Bound states of a waveguide link with two leads

· · ↑
· A B
C D ·
↓ · ·

The lettered columns are 3, 3 and 3 wide, and the rows, from the top, 3 and 2 high. Each arrow continues its row or column to infinity. With hard walls, bound the eigenvalues λₙ of −∇² below the continuum.

Bounds are rounded outwards (lower ones down, upper ones up). Gaps and binding energies come from the printed numbers.

The leads are 3 wide, so the continuum's edge is π²/9 = 1.096623. Cutting off the leads and separating these pieces, with Neumann conditions on all sides that aren't entirely wall, can only lower any level that lies below the edge:

piece | size | hard on | levels/π²
AB | 6×3 | left, right | (1/6)² + 0 = 1/36; too high: (1/3)² + 0 = 1/9
CD | 6×2 | left, right | (1/6)² + 0 = 1/36; too high: (1/3)² + 0 = 1/9

With two values below 1/9, at most two levels lie there. Hard walls around AB give 5/36, too high to show binding.

Cut each lead off. A hard wall at the cut raises the levels. A Robin wall with the coefficient κ = √(t − ε), where t is that lead's threshold, can only lower any level that lies below the energy ε. With ε at the edge, finite elements (Lehmann–Goerisch from below, Ritz from above) bracket the count:

lead kept, in widths | Robin levels ≥ | hard levels ≤ | count | time
0 | 0.8582, 1.272 | 1.077, 1.746 | 1 | 0.3 s
1/2 | 0.9304, 1.201 | 0.9863, 1.429 | 1 | 0.3 s
3/2 | 0.9511, 1.137 | 0.9568, 1.254 | 1 | 0.4 s

Putting ε at the level gives the lower bound below, and trial tails that decay at the rate κ give the upper one. Binding is the edge minus the upper bound.

n | κ | lower | upper | binding/edge | gap/binding
1 | 0.3777 | 0.953872 | 0.953894 | 13.0% | 0.015%

So exactly one level lies below the edge. The maps give the trial probabilities in percent (uncertified).

n = 1, with 14% in the leads:
 · 38 41
<1  7  ·